A wire network of five cells at flux 1/3 per square

1 · ·
2 3 ·
4 4 5

Equal digits mark the unit squares of one cell, and thin wires follow the cells' outlines. With f = 1/3 flux quanta per square, bound the lowest eigenvalue λ of (−i d/ds − a)², where a is the vector potential along a wire and junctions are Kirchhoff. In a superconductor, λ sets the Little–Parks shift of Tc.

Bounds are rounded outwards (lower ones down, upper ones up). Percentages come from the printed bounds.

From the picture's lower left corner, the junctions are at A(0, 2), B(1, 2), C(0, 1), D(1, 1), E(2, 1), F(2, 0). A ring of length P whose flux is δ from an integer costs at least (2πδ/P)². Share out each wire's kinetic energy among rings:

cells enclosed | wires | P | flux | level | share | share×level ≥
1 | AB AB′ | 4 | 1/3 | π²/36 | 1/3 | 0.0913
2 | AB AC BD CD | 4 | 1/3 | π²/36 | 1/3 | 0.0913
3 | BD BE DE | 4 | 1/3 | π²/36 | 1/3 | 0.0913
4 | CD CF DE EF | 6 | 2/3 | π²/81 | 2/3 | 0.0812
5 | EF EF′ | 4 | 1/3 | π²/36 | 1/3 | 0.0913
2, 3, 4, 5 | AB AC BE CF EF′ | 10 | 5/3 | π²/225 | 1/3 | 0.0146

No wire's shares may exceed 1 in all, and each wire collects share×level from every ring through it. The phase θ is for later.

wire | cells beside it | ℓ | θ = 2πf∫x dy | share used | cost per probability
AB | 1, 2 | 1 | 0 | 1 | 0.0913 + 0.0913 + 0.0146 = 0.1972
AB′ | 1 | 3 | −2π/3 | 1/3 | 0.0913
AC | 2 | 1 | 0 | 2/3 | 0.0913 + 0.0146 = 0.1059
BD | 2, 3 | 1 | −2π/3 | 2/3 | 0.0913 + 0.0913 = 0.1826
BE | 3 | 2 | −4π/3 | 2/3 | 0.0913 + 0.0146 = 0.1059
CD | 2, 4 | 1 | 0 | 1 | 0.0913 + 0.0812 = 0.1725
CF | 4 | 3 | 0 | 1 | 0.0812 + 0.0146 = 0.0958
DE | 3, 4 | 1 | 0 | 1 | 0.0913 + 0.0812 = 0.1725
EF | 4, 5 | 1 | −4π/3 | 1 | 0.0812 + 0.0913 = 0.1725
EF′ | 5 | 3 | −2π | 2/3 | 0.0913 + 0.0146 = 0.1059

The cheapest wire bounds the whole, so λ ≥ 0.0913, set by AB′. From above, London's trial state has constant modulus. If its phase winds (0, 0, 0, 1, 0) times around the cells, its loop currents 2πj obey Kirchhoff's equations, with lengths as resistances and winding − flux as the source:

4j₁ − j₂ = −1/3
−j₁ + 4j₂ − j₃ − j₄ = −1/3
−j₂ + 4j₃ − j₄ = −1/3
−j₂ − j₃ + 6j₄ − j₅ = 1 − 2/3
−j₄ + 4j₅ = −1/3

Thus j ≈ (−0.1193, −0.1437, −0.1198, −0.0024, −0.0839), and Σj×(right side) ≈ 0.1548. Times 4π², over the total length 17, this gives λ ≤ 0.3595. The windings (0, 1, 0, 1, 0) give the next-lowest value, 0.4142.

Solving on each wire gives an exact count. The levels below k² number Σ⌊kℓ/π⌋ plus the negative pivots of the Hermitian matrix with diagonal Σ cot kℓ and off-diagonals −Σexp(iθ)/sin kℓ.

Here every kℓ is below π, so only the pivots count.

k | pivots, A to F | count
0.5141 | 3.57, 3.30, 2.11, 2.94, 2.76, 8.6×10⁻⁵ | 0
0.5142 | 3.57, 3.30, 2.11, 2.94, 2.76, −0.0016 | 1

The count gives 0.26429 ≤ λ ≤ 0.26441. The rings reach 35% of that upper bound, and London's exceeds it by 36%.

The three methods at this and other fields:

flux f | rings' bound, best shares | λ | London's bound | windings
1/16 | 0.0179 | 0.0289 to 0.0290 | 0.0292 | (0, 0, 0, 0, 0)
1/8 | 0.0698 | 0.110 to 0.111 | 0.117 | (0, 0, 0, 0, 0)
3/16 | 0.0879 | 0.175 to 0.176 | 0.200 | (0, 0, 0, 1, 0)
1/4 | 0.123 | 0.205 to 0.206 | 0.229 | (0, 0, 0, 1, 0)
1/3 | 0.0978 | 0.26429 to 0.26441 | 0.360 | (0, 0, 0, 1, 0)
3/8 | 0.121 | 0.271 to 0.272 | 0.394 | (0, 1, 0, 1, 0)
1/2 | 0.154 | 0.291 to 0.292 | 0.481 | (0, 1, 0, 1, 1)